Testing eight moments of four fermion modes

The c are fermion operators, and n = c†c. Does any state have these means?
  (a) ⟨n₂⟩ = 0.7, ⟨n₄⟩ = 0.75, ⟨n₂n₃⟩ = 0.25, ⟨n₂n₄⟩ = 0.2, ⟨n₃n₄⟩ = 0.55, ⟨c†₂c₄⟩ = −0.05, ⟨n₃c†₂c₄⟩ = 0.35, ⟨c†₁c†₄c₃c₂⟩ = −0.3
  (b) ⟨n₂⟩ = 0.44, ⟨n₄⟩ = 0.24, ⟨n₂n₃⟩ = 0.04, ⟨n₂n₄⟩ = 0.04, ⟨n₃n₄⟩ = 0.04, ⟨c†₂c₄⟩ = 0.28, ⟨n₃c†₂c₄⟩ = 0.04, ⟨c†₁c†₄c₃c₂⟩ = −0.18
  (c) ⟨n₂⟩ = 0.3, ⟨n₄⟩ = 0.8, ⟨n₂n₃⟩ = 0, ⟨n₂n₄⟩ = 0.25, ⟨n₃n₄⟩ = 0.25, ⟨c†₂c₄⟩ = 0.2, ⟨n₃c†₂c₄⟩ = 0.5, ⟨c†₁c†₄c₃c₂⟩ = −0.2
  (d) ⟨n₂⟩ = 0.15, ⟨n₄⟩ = 0.85, ⟨n₂n₃⟩ = 0.05, ⟨n₂n₄⟩ = 0.05, ⟨n₃n₄⟩ = 0, ⟨c†₂c₄⟩ = 0.2, ⟨n₃c†₂c₄⟩ = 0, ⟨c†₁c†₄c₃c₂⟩ = 0.2

(a) For A = x₁·n₂c₃ + x₂·n₄c₁ + x₃·c†₄c₃c₂ with real x, every state has ⟨A†A + AA†⟩ = xᵀMx ≥ 0 (the T2 condition). Here Mᵢⱼ is the real part of ⟨Oᵢ†Oⱼ + OⱼOᵢ†⟩, for the operators O in A. The given means are real, so the adjoint of each operator has the same mean:
  M₁₁ = ⟨n₂⟩; M₁₂ = 0; M₁₃ = −⟨c†₂c₄⟩ + ⟨n₃c†₂c₄⟩
  M₂₂ = ⟨n₄⟩; M₂₃ = ⟨c†₁c†₄c₃c₂⟩
  M₃₃ = ⟨n₄⟩ + ⟨n₂n₃⟩ − ⟨n₂n₄⟩ − ⟨n₃n₄⟩
With the given numbers, M = [[0.7, 0, 0.4], [0, 0.75, −0.3], [0.4, −0.3, 0.25]]. No principal 2 × 2 minor is negative. Completing squares,
  20xᵀMx = (3/5)(5x₂ − 2x₃)² + (2/7)(7x₁ + 4x₃)² − (69/35)x₃².

The squared forms are independent, so a negative coefficient makes xᵀMx negative for some x, and no state has these means. For example, A = n₂c₃ − n₄c₁ − 2c†₄c₃c₂ demands ⟨n₂⟩ + 5⟨n₄⟩ + 4⟨c†₂c₄⟩ + 4⟨n₂n₃⟩ − 4⟨n₂n₄⟩ − 4⟨n₃n₄⟩ − 4⟨n₃c†₂c₄⟩ + 4⟨c†₁c†₄c₃c₂⟩ ≥ 0, but 0.7 + 5·0.75 + 4·(−0.05) + 4·0.25 − 4·0.2 − 4·0.55 − 4·0.35 + 4·(−0.3) = −0.35.

(b) With the given numbers, M = [[0.44, 0, −0.24], [0, 0.24, −0.18], [−0.24, −0.18, 0.2]]. Completing squares,
  50xᵀMx = (3/4)(4x₂ − 3x₃)² + (2/11)(11x₁ − 6x₃)² − (145/44)x₃².

No state has these means: A = n₂c₃ + n₄c₁ + 2c†₄c₃c₂ demands ⟨n₂⟩ + 5⟨n₄⟩ − 4⟨c†₂c₄⟩ + 4⟨n₂n₃⟩ − 4⟨n₂n₄⟩ − 4⟨n₃n₄⟩ + 4⟨n₃c†₂c₄⟩ + 4⟨c†₁c†₄c₃c₂⟩ ≥ 0, but 0.44 + 5·0.24 − 4·0.28 + 4·0.04 − 4·0.04 − 4·0.04 + 4·0.04 + 4·(−0.18) = −0.2.

(c) With the given numbers, M = [[0.3, 0, 0.3], [0, 0.8, −0.2], [0.3, −0.2, 0.3]]. Completing squares,
  10xᵀMx = 3(x₁ + x₃)² + (1/2)(4x₂ − x₃)² − (1/2)x₃².

No state has these means: A = 3n₂c₃ − n₄c₁ − 3c†₄c₃c₂ demands 9⟨n₂⟩ + 10⟨n₄⟩ + 18⟨c†₂c₄⟩ + 9⟨n₂n₃⟩ − 9⟨n₂n₄⟩ − 9⟨n₃n₄⟩ − 18⟨n₃c†₂c₄⟩ + 6⟨c†₁c†₄c₃c₂⟩ ≥ 0, but 9·0.3 + 10·0.8 + 18·0.2 − 9·0.25 − 9·0.25 − 18·0.5 + 6·(−0.2) = −0.4.

(d) With the given numbers, M = [[0.15, 0, −0.2], [0, 0.85, 0.2], [−0.2, 0.2, 0.85]]. Completing squares,
  20xᵀMx = (1/3)(3x₁ − 4x₃)² + (1/17)(17x₂ + 4x₃)² + (547/51)x₃².

No square has a negative coefficient, which proves nothing by itself. But the means are those of |1100⟩ + |1010⟩ + 4|1001⟩ + |0110⟩ + |0101⟩ (created in the order of the modes), of squared norm 20.